Gap of a valence-bond solid of spin 5/2

An infinite chain repeats the sites A, B, of spins 5/2, 5/2. H = Σhᵢ has 3P(4) + P(5) on AB and 3P(3) + 2P(4) + 2P(5) on BA, where P(J) projects two neighbours on total spin J. Bound the bulk gap Δ.

All bounds are rounded outwards (lower ones down, upper ones up). The percentage width comes from the printed bounds, as does the percentage after “at least”, which is rounded down.

The ground state Ω has n = 2, 3 spin-½ singlets on AB, BA, which caps J at 3, 2, and is unique by the AKLT argument. With x = Sᵢ·Sᵢ₊₁:
AB: J = 0, 1, 2, 3, 4, 5 has x = −35/4, −31/4, −23/4, −11/4, 5/4, 25/4, so h = −(4x + 35)(4x + 31)(4x + 23)(4x + 11)(52x − 335)/58060800
BA: J = 0, 1, 2, 3, 4, 5 has x = −35/4, −31/4, −23/4, −11/4, 5/4, 25/4

Upper bounds. The single mode ΣuᵢSᵢᶻΩ is orthogonal to Ω. Sᵢᶻ raises a bond's total spin J by at most 1, so the bond costs K|uᵢ − uᵢ₊₁|², with K the product of the top J's probability, the mean squared matrix element and the first penalty. Correlations are ⟨SᵢᶻSⱼᶻ⟩ = (Sᵢ+1)(Sⱼ+1)/3 times −n/(n+2) for each bond between.
bond | J: probability | squared element | K | −n/(n+2)
AB | 0: 1/8, 1: 63/200, 2: 7/20, 3: 21/100 | 3 → 4: 20/21 | 3/5 | −1/2
BA | 0: 2/9, 1: 7/15, 2: 14/45 | 2 → 3: 27/20 | 63/50 | −3/5
For uᵢ = (−1)ⁱ a cell has energy 186/25 and squared norm 77/3, so Δ ≤ 558/1925. Optimizing a plane wave that alters Ω's matrix-product tensors on 1, 2, 3 sites (17, 98, 486 parameters, 1 s) gives Δ ≤ 0.278, 0.191, 0.173 at a phase per cell of 0. On 2 sites, waves with Sᶻ = 0, 1, 2 give 0.191, 0.191, 0.451.

On three sites the penalized spins of the two bonds overlap by 6j symbols. The lowest sectors of h₁ + h₂ with several states in which both bonds can be penalized:
sites | total spin | bond spins | overlaps | least nonzero level
ABA | 3/2 | 4 × 3,4 | [[√21/14,1/14]] | 196E³ − 1568E² + 3921E − 3132 = 0, E = 1.881
ABA | 5/2 | 4,5 × 3,4,5 | [[19√7/84,1/4,√11/84], [5√77/252,√11/84,1/252]] | 0.7867
ABA | 7/2 | 4,5 × 3,4,5 | [[√77/14,1/2,1/7], [√77/21,1/7,1/42]] | 0.1899
ABA | 9/2 | 4,5 × 3,4,5 | [[√35/28,19/28,√91/28], [√65/12,√91/28,1/12]] | 3528E⁴ − 38808E³ + 146549E² − 221518E + 110781 = 0, E = 1.018
ABA | 11/2 | 4,5 × 3,4,5 | [[−√13/6,1/2,√14/6], [√182/18,√14/6,2/9]] | 324E³ − 3564E² + 12103E − 12617 = 0, E = 2.045
ABA | 13/2 | 4,5 × 4,5 | [[−1/2,√3/2], [√3/2,1/2]] | 3
BAB has the same least levels as ABA.
Over all sectors, listed or not, the nonzero levels are at least 0.1898 on ABA and BAB. As H² ≥ Σ(hᵢ + hᵢ₊₁)² − Σhᵢ², and h² is at most its largest weight times h, H² ≥ γH holds with γ, set by AB, equal to 0.1898 + 0.1898 − 3, which is not positive.

Lower bounds. Let εₘ be the least nonzero level of m consecutive terms with open ends. Terms more than 1 apart commute, so their products are ≥ 0, and ‖h‖ ≤ 3. Squaring the block and adding its translates, as Knabe did, then gives Δ ≥ (mεₘ − 3)/(m − 1), which no length below makes positive. More flexibly, a semidefinite program makes Σᵢⱼhᵢhⱼ/(m − |i − j|) − γΣhᵢ/m + Y⊗1 − 1⊗Y ≥ 0 on the block, where Y acts on the excited states of m − 1 terms, within each total spin. Over all translates Y cancels and only distant products are missing, so H² ≥ γH and Δ ≥ γ.
m | largest matrix | εₘ ≥ | its total spin and sites | unknowns in Y | γ | seconds
2 | 6 | 0.1898 | 7/2, ABA | 5 | fails (≈ −2.1) | 0.04
3 | 24 | 0.1715 | 1, BABA | 114 | fails (≈ −0.23) | 0.2
4 | 120 | 0.1864 | 7/2, ABABA | 2704 | 0.102 | 8

What mattered at m = 4. Each version of that inequality is limited by a worst block state (uncertified), whose products at distance 0, 1, … add up to about the best γ, in units of its energy. With Y = 0 it has 16, 34, 34, 16% of its energy on successive terms (averaged over degenerate states), whereas Y forces equal shares, on average over where the block starts.
version | % of its energy in the leading parts of h | products by distance | γ
Y = 0 | AB(4): 41, BA(3): 37, BA(4): 12, AB(5): 10, the rest: <1 | 2.678, −3.550, 0.422, 0.019 | none
no products beyond distance 1 | AB(4): 39, BA(3): 33, BA(4): 15, AB(5): 12, the rest: 1 | 2.600, −3.366 | none
full | AB(4): 41, BA(3): 36, AB(5): 13, BA(4): 10, the rest: <1 | 2.645, −3.014, 0.445, 0.026 | 0.102

So 0.102 ≤ Δ ≤ 0.173, a width of 41% of the upper bound. The bound from the best explicit u above is too high by at least 67%.